A particle in a wavy disc with the harmonics 2, 3 and 6

A hard wall follows (0.6ρ cos t, ρ sin t), with ρ = 1 − 0.15 cos 2t + 0.05 cos 3t + 0.02 cos 6t. Bound the lowest eigenvalue λ of the continuum −∇² inside.

Bounds, including those on the sums u and v, are rounded outwards (lower ones down, upper ones up). Percentages come from the printed bounds.

The area is 0.60762π, so Faber–Krahn gives λ ≥ 9.517. In polar coordinates, these two sums solve −∇²ψ = k²ψ exactly, for k = 3.48 and 3.61:

u = J₀(3.48r) + 0.1 J₁(3.48r) cos θ − 1.1 J₂(3.48r) cos 2θ + 0.23 J₃(3.48r) cos 3θ + 0.42 J₄(3.48r) cos 4θ + 0.47 J₅(3.48r) cos 5θ + 1.8 J₆(3.48r) cos 6θ
v = J₀(3.61r) + 0.09 J₁(3.61r) cos θ − J₂(3.61r) cos 2θ + 0.23 J₃(3.61r) cos 3θ + 0.3 J₄(3.61r) cos 4θ + 0.45 J₅(3.61r) cos 5θ + 1.4 J₆(3.61r) cos 6θ

Along the part of the wall that symmetry doesn't repeat, with each term rounded to three decimals and left out if that gives zero:

t | r, θ | u on the wall | v on the wall
0° | 0.552, 0.0° | 0.270 + 0.058 − 0.368 + 0.027 + 0.012 + 0.003 + 0.002 = 0.004 | 0.228 + 0.052 − 0.351 + 0.029 + 0.010 + 0.003 + 0.002 = −0.027
15° | 0.575, 24.1° | 0.224 + 0.053 − 0.259 + 0.009 − 0.002 − 0.002 − 0.002 = 0.021 | 0.181 + 0.047 − 0.246 + 0.010 − 0.001 − 0.002 − 0.002 = −0.013
30° | 0.653, 43.9° | 0.071 + 0.039 − 0.017 − 0.027 − 0.022 − 0.005 − 0.001 = 0.038 | 0.026 + 0.034 − 0.016 − 0.029 − 0.018 − 0.005 = −0.008
45° | 0.795, 59.0° | −0.172 + 0.022 + 0.246 − 0.061 − 0.024 + 0.006 + 0.013 = 0.030 | −0.214 + 0.018 + 0.227 − 0.066 − 0.019 + 0.007 + 0.013 = −0.034
60° | 0.958, 70.9° | −0.351 + 0.007 + 0.411 − 0.070 + 0.018 + 0.031 + 0.015 = 0.061 | −0.374 + 0.005 + 0.364 − 0.074 + 0.014 + 0.034 + 0.014 = −0.017
75° | 1.071, 80.9° | −0.401 + 0.001 + 0.442 − 0.044 + 0.081 + 0.034 − 0.036 = 0.077 | −0.403 + 0.376 − 0.045 + 0.063 + 0.038 − 0.034 = −0.005
90° | 1.130, 90.0° | −0.401 + 0.418 + 0.114 − 0.081 = 0.050 | −0.391 + 0.344 + 0.088 − 0.075 = −0.034
105° | 1.140, 99.1° | −0.399 + 0.001 + 0.389 + 0.045 + 0.093 − 0.043 − 0.049 = 0.037 | −0.387 + 0.002 + 0.317 + 0.046 + 0.072 − 0.047 − 0.045 = −0.042
120° | 1.049, 109.1° | −0.396 − 0.002 + 0.377 + 0.078 + 0.022 − 0.044 + 0.024 = 0.059 | −0.402 − 0.001 + 0.323 + 0.081 + 0.018 − 0.049 + 0.022 = −0.008
135° | 0.854, 121.0° | −0.250 − 0.018 + 0.251 + 0.070 − 0.030 − 0.008 + 0.019 = 0.034 | −0.287 − 0.014 + 0.229 + 0.074 − 0.024 − 0.009 + 0.018 = −0.013
150° | 0.653, 136.1° | 0.071 − 0.039 − 0.017 + 0.027 − 0.022 + 0.005 − 0.001 = 0.024 | 0.026 − 0.034 − 0.016 + 0.029 − 0.018 + 0.005 = −0.008
165° | 0.530, 155.9° | 0.315 − 0.053 − 0.232 − 0.007 − 0.001 + 0.001 − 0.001 = 0.022 | 0.274 − 0.048 − 0.222 − 0.008 − 0.001 + 0.001 − 0.001 = −0.005
180° | 0.492, 180.0° | 0.391 − 0.058 − 0.313 − 0.020 + 0.008 − 0.002 + 0.001 = 0.007 | 0.354 − 0.052 − 0.300 − 0.022 + 0.007 − 0.002 + 0.001 = −0.014

A fine grid with a bound on the second derivative proves u ≥ 0.0029 and v ≤ −0.0022 on the whole wall. As v(0) = 1, a nodal domain of v lies inside, so λ ≤ 3.61² = 13.0321. If u were negative somewhere inside, that nodal domain would have the level 3.48², and so by Faber–Krahn an area of at least 0.4775π. For r ≤ 0.4, |Jₘ(x)| ≤ (x/2)ᵐ/m! gives u ≥ J₀(1.392) − 0.354 > 0. The remaining area 0.44762π is too small. So u is positive, and by Barta λ ≥ 3.48² = 12.1104. Linear programs for the coefficients, which must leave a margin for the gaps in the grid, give:

highest order | lower | upper | gap/upper | time
0 | 4.41 | none found | – | 0.1 s
1 | 4.52 | none found | – | 0.2 s
2 | 11.7 | 13.7 | 15% | 0.3 s
4 | 12.27 | 13.15 | 6.7% | 0.3 s
7 | 12.53 | 12.91 | 2.9% | 0.5 s
11 | 12.666 | 12.765 | 0.78% | 0.9 s
17 | 12.692 | 12.738 | 0.36% | 1.7 s

The best lower bound, 12.692, beats Faber–Krahn by 33%.